Pair creation of bosons on a graph of six sites and six bonds

The a are boson annihilation operators. Enclose the lowest eigenvalue E₀ of
  (a) H = 7a₁†a₁ + 7a₂†a₂ + 7a₃†a₃ + 7a₄†a₄ + 7a₅†a₅ + 7a₆†a₆ + (2a₁a₂ + 2a₂a₃ + 2a₂a₄ + 2a₄a₅ + 2a₄a₆ + 2a₅a₆ + h.c.)
  (b) H = 4a₁†a₁ + 4a₂†a₂ + 4a₃†a₃ + 4a₄†a₄ + 4a₅†a₅ + 4a₆†a₆ + (a₁a₂ + a₂a₃ + a₂a₄ + a₄a₅ + a₄a₆ + a₅a₆ + h.c.)
  (c) H = 8a₁†a₁ + 6a₂†a₂ + 8a₃†a₃ + 8a₄†a₄ + 6a₅†a₅ + 6a₆†a₆ − (2a₁a₂ + 2a₂a₃ − a₂a₄ − a₄a₅ − a₄a₆ + 2a₅a₆ + h.c.)

Bounds are rounded outwards (lower ones down, upper ones up). Percentages come from the rounded numbers as printed.

(a) Write |A|² for A†A, and share each pair term between the squares of its two sites:
  |6a₁ + a₂†|² = 1 + 36a₁†a₁ + a₂†a₂ + (6a₁a₂ + h.c.)
  |a₁† + 6a₂ + a₃† + a₄†|² = 3 + a₁†a₁ + 36a₂†a₂ + a₃†a₃ + a₄†a₄ + (6a₁a₂ + a₃†a₁ + a₄†a₁ + 6a₂a₃ + 6a₂a₄ + a₄†a₃ + h.c.)
  |a₂† + 6a₃|² = 1 + a₂†a₂ + 36a₃†a₃ + (6a₂a₃ + h.c.)
  |a₂† + 6a₄ + a₅† + a₆†|² = 3 + a₂†a₂ + 36a₄†a₄ + a₅†a₅ + a₆†a₆ + (6a₂a₄ + a₅†a₂ + a₆†a₂ + 6a₄a₅ + 6a₄a₆ + a₆†a₅ + h.c.)
  |a₄† + 6a₅ + a₆†|² = 2 + a₄†a₄ + 36a₅†a₅ + a₆†a₆ + (6a₄a₅ + a₆†a₄ + 6a₅a₆ + h.c.)
  |a₄† + a₅† + 6a₆|² = 2 + a₄†a₄ + a₅†a₅ + 36a₆†a₆ + (a₅†a₄ + 6a₄a₆ + 6a₅a₆ + h.c.)
Subtracting these from H with weights 1/6, 1/6, 1/6, 1/6, 1/6, 1/6 leaves R, where
  6R = −12 + 5a₁†a₁ + 3a₂†a₂ + 5a₃†a₃ + 3a₄†a₄ + 4a₅†a₅ + 4a₆†a₆ − (a₃†a₁ + a₄†a₁ + a₅†a₂ + a₆†a₂ + a₄†a₃ + a₅†a₄ + a₆†a₄ + a₆†a₅ + h.c.).
The quadratic part of 6R is (1/3)|3a₂ − a₅ − a₆|² + (1/5)|5a₁ − a₃ − a₄|² + (3/10)|4a₃ − a₄|² + (1/10)|5a₄ − 2a₅ − 2a₆|² + (1/735)|49a₅ − 26a₆|² + (115/49)|a₆|², so E₀ ≥ −2.

For an upper bound, take (8 − a₁†a₂† − a₂†a₃† − a₂†a₄† − a₄†a₅† − a₄†a₆† − a₅†a₆†)|0⟩. With amplitudes v₀ and vᵢⱼ, pair couplings g and frequencies ω, the energy is 2v₀Σ gᵢⱼvᵢⱼ + Σ (ωᵢ + ωⱼ)vᵢⱼ² over the squared norm. So ⟨H⟩ = [16·(−12) + 14 + 14 + 14 + 14 + 14 + 14]/70 = −54/35 ≤ −1.5428.

Hence −2 ≤ E₀ ≤ −1.5428, a gap of 30% of the trial energy's depth below the vacuum (at 0). Numerically (uncertified) E₀ ≈ −1.8731, so the upper bound has 72% of the slack.

(b) Take
  |6a₁ + a₂†|² = 1 + 36a₁†a₁ + a₂†a₂ + (6a₁a₂ + h.c.)
  |a₁† + 6a₂ + a₃† + a₄†|² = 3 + a₁†a₁ + 36a₂†a₂ + a₃†a₃ + a₄†a₄ + (6a₁a₂ + a₃†a₁ + a₄†a₁ + 6a₂a₃ + 6a₂a₄ + a₄†a₃ + h.c.)
  |a₂† + 6a₃|² = 1 + a₂†a₂ + 36a₃†a₃ + (6a₂a₃ + h.c.)
  |a₂† + 6a₄ + a₅† + a₆†|² = 3 + a₂†a₂ + 36a₄†a₄ + a₅†a₅ + a₆†a₆ + (6a₂a₄ + a₅†a₂ + a₆†a₂ + 6a₄a₅ + 6a₄a₆ + a₆†a₅ + h.c.)
  |a₄† + 6a₅ + a₆†|² = 2 + a₄†a₄ + 36a₅†a₅ + a₆†a₆ + (6a₄a₅ + a₆†a₄ + 6a₅a₆ + h.c.)
  |a₄† + a₅† + 6a₆|² = 2 + a₄†a₄ + a₅†a₅ + 36a₆†a₆ + (a₅†a₄ + 6a₄a₆ + 6a₅a₆ + h.c.)
Subtracting these from H with weights 1/12, 1/12, 1/12, 1/12, 1/12, 1/12 leaves R, where
  12R = −12 + 11a₁†a₁ + 9a₂†a₂ + 11a₃†a₃ + 9a₄†a₄ + 10a₅†a₅ + 10a₆†a₆ − (a₃†a₁ + a₄†a₁ + a₅†a₂ + a₆†a₂ + a₄†a₃ + a₅†a₄ + a₆†a₄ + a₆†a₅ + h.c.).
Its quadratic part is diagonally dominant, hence nonnegative, so E₀ ≥ −1.

For an upper bound, take (9 − a₁†a₂† − a₂†a₃† − a₂†a₄† − a₄†a₅† − a₄†a₆† − a₅†a₆†)|0⟩. So ⟨H⟩ = [18·(−6) + 8 + 8 + 8 + 8 + 8 + 8]/87 = −20/29 ≤ −0.6896.

Hence −1 ≤ E₀ ≤ −0.6896, a gap of 45% of the trial energy's depth below the vacuum (at 0). Numerically E₀ ≈ −0.8002, so the lower bound has 64% of the slack.

(c) Take
  |7a₁ − a₂†|² = 1 + 49a₁†a₁ + a₂†a₂ − (7a₁a₂ + h.c.)
  |−2a₁† + 10a₂ − 2a₃† + a₄†|² = 9 + 4a₁†a₁ + 100a₂†a₂ + 4a₃†a₃ + a₄†a₄ − (20a₁a₂ − 4a₃†a₁ + 2a₄†a₁ + 20a₂a₃ − 10a₂a₄ + 2a₄†a₃ + h.c.)
  |−a₂† + 7a₃|² = 1 + a₂†a₂ + 49a₃†a₃ − (7a₂a₃ + h.c.)
  |a₂† + 14a₄ + a₅† + a₆†|² = 3 + a₂†a₂ + 196a₄†a₄ + a₅†a₅ + a₆†a₆ + (14a₂a₄ + a₅†a₂ + a₆†a₂ + 14a₄a₅ + 14a₄a₆ + a₆†a₅ + h.c.)
  |a₄† + 10a₅ − 2a₆†|² = 5 + a₄†a₄ + 100a₅†a₅ + 4a₆†a₆ + (10a₄a₅ − 2a₆†a₄ − 20a₅a₆ + h.c.)
  |a₄† − 2a₅† + 10a₆|² = 5 + a₄†a₄ + 4a₅†a₅ + 100a₆†a₆ − (2a₅†a₄ − 10a₄a₆ + 20a₅a₆ + h.c.)
Subtracting these from H with weights 1/7, 1/20, 1/7, 1/28, 1/20, 1/20 leaves R, where
  140R = −188 + 112a₁†a₁ + 95a₂†a₂ + 112a₃†a₃ + 119a₄†a₄ + 107a₅†a₅ + 107a₆†a₆ − (28a₃†a₁ − 14a₄†a₁ + 5a₅†a₂ + 5a₆†a₂ − 14a₄†a₃ − 14a₅†a₄ − 14a₆†a₄ + 5a₆†a₅ + h.c.).
Its quadratic part is diagonally dominant, hence nonnegative, so E₀ ≥ −47/35 ≥ −1.3429.

For an upper bound, take (14 + 2a₁†a₂† + 2a₂†a₃† − a₂†a₄† − a₄†a₅† − a₄†a₆† + 2a₅†a₆†)|0⟩. So ⟨H⟩ = [28·(−15) + 14·4 + 14·4 + 14 + 14 + 14 + 12·4]/211 = −218/211 ≤ −1.0331.

Hence −1.3429 ≤ E₀ ≤ −1.0331, a gap of 30% of the trial energy's depth below the vacuum (at 0). Numerically E₀ ≈ −1.1733, so the lower bound has 55% of the slack.